A Landau-level droplet of six spin-polarized fermions at L = 52 with inverse-square repulsion: bounds from smaller clusters

Six spin-polarized fermions in the plane are restricted to one Landau level, with orbitals of angular momentum 0, 1, 2, … and total angular momentum L = 52, which leaves 2,702 states. A pair of relative angular momentum m (odd) has the energy V_m = 1/m, which is 1/r² in the lowest level, scaled. Bound the least interaction energy E.

Bounds are rounded outwards (lower ones down, upper ones up), the certificate's constant down, and the first term of each S(x) up. Gaps come from the printed numbers.

The energy is Σ V_m n_m, where n_m ≥ 0 is the mean number of pairs with that m, so conditions on the n_m bound it from below. The m of the 15 pairs sum to 6/2 times the part of L that isn't in the centre of mass, so Σ m n_m ≤ 6·52/2 = 156, a mean m ≤ 52/5. The optimum, on the convex hull of V_m, is n₉ = 4.5 and n₁₁ = 10.5, with V₉ = 1/9 and V₁₁ = 1/11, so E ≥ 4.5·(1/9) + 10.5·(1/11) → 1.45.

The guiding-centre structure factor at wave number √x is a mean square. Averaged over directions, that says S(x) = 3 exp(x/2) + Σ n_m L_m(x) ≥ 0, with Laguerre's L_m. With the first term rounded up, that optimum has S(0.3) ≈ 3.49 + 4.5·(−0.418) + 10.5·(−0.465) ≈ −3.3. Imposing it at 19 points up to x = 5 gives 1.95, at n₅ ≈ 5.52, n₇ ≈ 3.68, n₁₇ ≈ 3.81 and n₁₉ ≈ 2.00 (rounded afterwards). The rounded certificate is V_m ≥ 0.3162 − 0.01364 m + 0.03106 L_m(0.3) + 0.1498 L_m(0.4) for m = 1, 3, …, 51, so E ≥ 15·0.3162 − 0.01364·156 − 0.03106·3.49 − 0.1498·3.67 ≥ 1.95.

Clusters give another bound. Let e_k(M) be the least energy of k particles with angular momentum M. Any k of the six have the same energy per pair as the whole, and a mean internal M ≤ 52(k − 1)/5, so the lower convex hull of e_k over all M ≤ 52 bounds that energy. Only M near the mean are listed, but the hull also takes in the others, bounded by diagonalization or by the hull for k − 1.
k = 3, mean M ≤ 104/5: for M = 16 to 25, e₃ ≥ 0.4305, 0.4269, 0.3541, 0.3541, 0.3525, 0.3007, 0.3007, 0.2997, 0.2613, 0.2613. The hull rests on M = 18 and 21, so E ≥ (15/3)·[(1/15)·0.3541 + (14/15)·0.3007] ≥ 1.52.
k = 4, mean M ≤ 156/5: for M = 27 to 36, e₄ ≥ 0.8515, 0.836, 0.8281, 0.7266, 0.7266, 0.7149, 0.7078, 0.6344, 0.6344, 0.6255. The hull rests on M = 30 and 34, so E ≥ (15/6)·[(7/10)·0.7266 + (3/10)·0.6344] ≥ 1.74.

From above, the best single configuration, in the orbitals 0, 8, 9, 10, 12, 13, has n₁, n₃, …, n₁₅ ≈ 1.13, 2.17, 2.95, 1.93, 0.93, 0.67, 0.72, 0.85 and, from all its unrounded n_m, E ≤ 3.19. Diagonalization gives 0.003, 2.78, 2.62, 1.62, 1.26, 1.21, 1.23, 1.17 and E ≤ 2.27, with one unit of L in the centre of mass.
bound | largest matrix | E ≥ | gap/2.27 | time
pairs | 1 | 1.45 | 36% | –
pairs and S(x) | 1 | 1.95 | 14% | 20 ms
k = 3 | 52 | 1.52 | 33% | 20 ms
k = 4 | 511 | 1.74 | 23% | 0.3 s

For L = 49 to 54, the best of these methods, rerun at each L, put E in [2.08, 2.40], [2.04, 2.29], [1.99, 2.27], [1.95, 2.27], [1.91, 2.23], [1.87, 2.15].